Lower bounds from spin-reflection positivity for an acyclic C₉H₁₁ non-Kekulé triradical in the Pariser–Parr–Pople model

The molecule is C₉H₁₁, with the SMILES [CH2]C(=C)C(C=C)=C([CH2])[CH2]. Its nine carbons, numbered in that order, have one π orbital each, and the eight bonds are 1–2–3, 4–5–6, 7–8, 2–4, 4–7 and 7–9. The Hamiltonian is H = −t Σ hᵢⱼ + U Σ nᵢ↑nᵢ↓ + Σ Vᵢⱼ(nᵢ − 1)(nⱼ − 1), where hᵢⱼ = Σσ (c†ᵢσ cⱼσ + h.c.) hops along a bond. Here t = 2.4 eV and U = 11.26 eV. The geometry is idealized as flat, with bonds of 1.4 Å and 120° angles; 1–2–4–5, 7–4–5–6 and 2–4–7–8 are trans. The last sum has each pair of atoms once. At r Å apart, Vᵢⱼ is Ohno's form U/√(1 + (Ur/14.4)²) rounded to 0.01 eV, which at the shortest distances gives 7.59 eV at 1.40 Å, 5.25 eV at 2.425 Å and 4.68 eV at 2.80 Å.

E(M) is the lowest energy of this finite lattice model with nine π electrons and Sᶻ = M, that is, with total spin at least M. We certify these energies and the spin gap.

Bounds are rounded outwards (lower ones down, upper ones up), unless marked ≈. Differences and percentages come from the printed numbers, and errors marked < are rounded up.

Atoms 1, 3, 4, 6, 8 and 9 form one sublattice, against three in the other, and we start from half the difference, M = 3/2. Exchange particles and holes for the down spins, with a sign on one sublattice. A state becomes an 84×84 matrix W, indexed by the occupations a of six up electrons and b of six down holes. H acts as L(W) = TW + WT + D∘W, where T is the spinless hopping, ∘ multiplies entries, and D(a, b) = ½Σᵢⱼ Vᵢⱼ(aᵢ − bᵢ)(aⱼ − bⱼ) with Vᵢᵢ = 11.26 eV. Moving one electron from atom 1 to 2 costs D = 11.26 − 7.59 = 3.67 eV. The matrix V has no eigenvalue below 1.76 eV, so the cross term −a·Vb is minus a Gram matrix.

Replacing a Hermitian W by |W| can't raise that term and changes no other, so some lowest state has W₀ ⪰ 0 (Lieb). If W ≻ 0 and L(W) ⪰ eW, then E(3/2) tr(W₀W) = tr(W₀L(W)) ≥ e tr(W₀W). This matrix form of Barta's bound needs only 84×84 factorizations for 7,056 amplitudes. The Hückel levels are ±5.221, ±3.394, ±2.702 and 0 (three times) eV. W = 1 has L(W) = 2T, so the lowest six give e ≈ 2×(−11.317) = −22.634 eV. The best determinant found gives −15.44411 eV and a converged Lanczos vector −16.17916 eV. Errors below are measured from the latter, as shares of the correlation energy between the two, 0.73505 eV.

The matrix exp(−βT) is a projected spin-density-wave state, and multiplying its entries by exp(−gD), a Jastrow factor, keeps it positive (β and g are in 1/eV). With tr W² = 1 and δ = 10⁻⁷ added to the diagonal, the largest e and the Rayleigh quotient bracket E(3/2) (a dash is below −100):

β | g = 0 | g = 0.02 | g = 0.05 | g = 0.07 | g = 0.1
0.3 | [−23.5, −13.9] | [−18.0, −13.7] | [−17.5, −13.3] | [−17.6, −13.0] | [−18.0, −12.3]
0.5 | [–, −15.0] | [−52, −15.23] | [−19.1, −15.26] | [−16.95, −15.1] | [−17.3, −14.8]
0.7 | [–, −15.1] | [−90, −15.49] | [−29, −15.77] | [−18.6, −15.83] | [−17.4, −15.73]
1.5 | [–, −14.7] | [–, −15.26] | [−46, −15.77] | [−33, −15.97] | [−25.2, −16.07]
3 | [–, −14.6] | [–, −15.20] | [–, −15.73] | [–, −15.94] | [–, −16.06]
10 | [–, −14.6] | [–, −15.20] | [–, −15.73] | [–, −15.94] | [–, −16.06]

The best lower bound here, at β = 0.5 and g = 0.07, errs by 105%, and the best upper bound, at β = 1.5 and g = 0.1, by 15%. The latter state's own lower bound is worse than that of W = 1. Lanczos vectors grown from W = 1 needn't be positive, so δ is tuned for their lower bounds.

steps | least eigenvalue of W | δ | E(3/2) ≥ | error | E(3/2) ≤ | error
4 | −0.04 | 0.1 | −17.94 | 240% | −13.533 | 360%
8 | −0.01 | 0.1 | −17.01 | 113% | −16.103 | 10%
12 | −8×10⁻⁴ | 0.03 | −16.83 | 89% | −16.1772 | 0.27%
16 | −7×10⁻⁵ | 0.003 | −16.56 | 52% | −16.17905 | 0.015%
24 | 4×10⁻⁶ | 3×10⁻⁵ | −16.1804 | 0.17% | −16.17916 | <0.002%

After 65 Lanczos steps, W's eigenvalues begin 0.956, 0.165, 0.136, 0.119 and 0.089. With δ = 10⁻⁷ it proves −16.17918 ≤ E(3/2) ≤ −16.17916 eV, in 0.06 s. Other sectors go the same way.

M | size of W | free electrons | E(M) ≥ | E(M) ≤ | E(M) − E(M − 1)
1/2 | 126 | −22.634 | −16.1792 | −16.1791 | –
3/2 | 84 | −22.634 | −16.1792 | −16.1791 | [−0.0001, 0.0001]
5/2 | 36 | −17.230 | −12.2070 | −12.2069 | [3.9721, 3.9723]
7/2 | 9 | −10.442 | −7.2484 | −7.2483 | [4.9585, 4.9587]
9/2 | 1 | 0.000 | 0.0000 | 0.0000 | [7.2483, 7.2484]

So E(3/2) belongs to a quartet, no state lies more than 0.0001 eV below it, and the lowest state of higher spin is 3.9721 to 3.9723 eV above it, against 5.404 eV for free electrons.